Jaynes–Cummings–Hubbard model on the square tube at filling 1/2

Each site of the infinite square tube (four legs, joined by a ring of rungs at every step) holds any number of photons a, and one two-level atom with lowering operator σ, so that n = a†a + σ†σ counts excitations. A site has 2 leg bonds and 2 rung bonds.
H = −Σ_leg K_ij − ½ Σ_rung K_ij + Σ u_i, with K_ij = a_i†a_j + h.c. and u = −8σ†σ − 8(a†σ + σ†a).
Bound e, the lowest energy per site at mean density ⟨n⟩ = 1/2.

Bounds and percentage ranges are rounded outwards (lower ends down, upper ends up). Gaps and other percentages come from the printed numbers.

Anderson's bound writes H as a sum of overlapping cluster Hamiltonians h, each at least its lowest level. A chemical potential handles the density: replacing u by v = u + 13n shifts e by 6.5. Each h conserves N = Σ n, so small N can be diagonalized (levels at or near the minimum are rounded down, to certified floors). For the tail of large N, h is bounded by a sum of one-site floors, since ±K_ij ≤ n_i + n_j, and a tangent to the lower polariton, −4 − √(16 + 64n), gives u ≥ −9.8 − 3.2n.
A leg bond has h = −K₁₂ + (1/3)(v₁ + v₂). On |σ, σ⟩, |a, σ⟩, |a, a⟩, |aσ, 0⟩, |a², 0⟩ (symmetrized) it is [10/3, −(8/3)√2, 0, 0, 0; −(8/3)√2, 6, −(8/3)√2, −1, 0; 0, −(8/3)√2, 26/3, 0, −2; 0, −1, 0, 6, −(8/3)√2; 0, 0, −2, −(8/3)√2, 26/3]. For N = 0…2 the lowest levels are 0, −0.2939, −0.176. For whole n the floor is (34/15)n − 49/15 ≥ 2.2n − 49/15 on each end, so h ≥ 2.2N − 98/15, which is at least 0.0666 from N = 3 on.
A rung bond has 1/2 times the h of a leg bond.
So e ≥ −6.5 − 0.2939 − 0.147 ≥ −6.941.

For the star of bonds around a site, let h be 0.49u + 6.48n at the centre, plus the mean of 0.34u + 4.45n − K over its 2 leg neighbours, plus the mean of 0.17u + 2.25n − 0.5K over its 2 rung neighbours. For N = 0…5 the lowest levels are 0, −0.174, −0.2237, −0.22, −0.169, 0.019, and none is below 0.779 from there to N = 15. For whole n the floor is 3.412n − 4.802 ≥ 0.6n − 4.802 on the centre, 1.181n − 1.666 ≥ 0.6n − 1.666 on each of 2 tips and 0.603n − 0.833 ≥ 0.6n − 0.833 on each of 2 tips, so h ≥ 0.6N − 9.8, which is at least −0.2 from N = 16 on. The stars add up to H with u replaced by u + 13.18n, so e ≥ −6.59 − 0.2237 ≥ −6.814.

Trial states bound e from above. The best Gutzwiller product of one-site states that was found has probabilities P(0), P(1), … ≈ 0.506, 0.488, 0.006, <0.001, … with |⟨a⟩| = 0.34 and |⟨σ⟩| = 0.43. From its unrounded amplitudes, on-site energy −6.389 and hopping −0.357 give e ≤ −6.746. Products of clusters of 2 sites, holding 1/2 of the leg bonds, give −6.754. Matrix-product states of bond dimension 2, 4, 8 and 12 give −6.757, −6.765, −6.771 and −6.771.

In the table, a cluster's bonds first have equal weights within a class, each with its share of its ends. Then each u, n and bond gets its own weight. The chemical potential is optimized for every entry. Sectors up to the listed N are certified one by one, on symmetric states, which hold the lowest level by Perron–Frobenius. An asterisk means that the tail's floor is reached, so a higher N could do better. Gaps from the reweighted bounds to −6.771 are relative to T = 0.380, the size of the hopping energy in the matrix-product state.
clusters | sites | N ≤ | states in the largest sector | e ≥ (equal) | e ≥ (reweighted) | gap | seconds
bonds | 2, 2 | 18 | 37 | −6.941 | −6.941 | 45% | 0.2
pairs of adjacent bonds of one class | 3, 3 | 5 | 56 | −6.842 | −6.842 | 19% | 0.3
4-rings | 4, 4 | 6 | 161 | −6.873 | −6.846 | 20% | 0.3
stars | 5 | 15 | 19592 | −6.837* | −6.811 | 11% | 4
two 4-rings on one bond | 6, 6, 6 | 13 | 104910 | −6.824* | −6.809 | 10% | 43
sections 2 sites long | 8 | 11 | 79970 | −6.822 | −6.822 | 13% | 8

For the two 4-rings on one bond, leaving the weights of n, of u or of the bonds unoptimized gives −6.820, −6.820 or −6.823. With all weights free, also making equivalent sites agree on every P(n) up to n = 4 adds nothing visible. Thus −6.809 ≤ e ≤ −6.771, and the Gutzwiller bound is too high by 6.5% to 17% of T.

With the hopping scaled by s, using reweighted pairs of adjacent bonds of one class:
s | e ≥ | Gutzwiller e ≤
1/4 | −6.550 | −6.527
1/2 | −6.638 | −6.590
3/4 | −6.734 | −6.662
5/4 | −6.959 | −6.841
3/2 | −7.088 | −6.951
2 | −7.380 | −7.217
As e is concave in s, the true hopping energy at s = 1 is at least (−7.38 + 6.771)/1 = −0.609 and at most (−6.771 + 6.55)/0.75 < −0.294.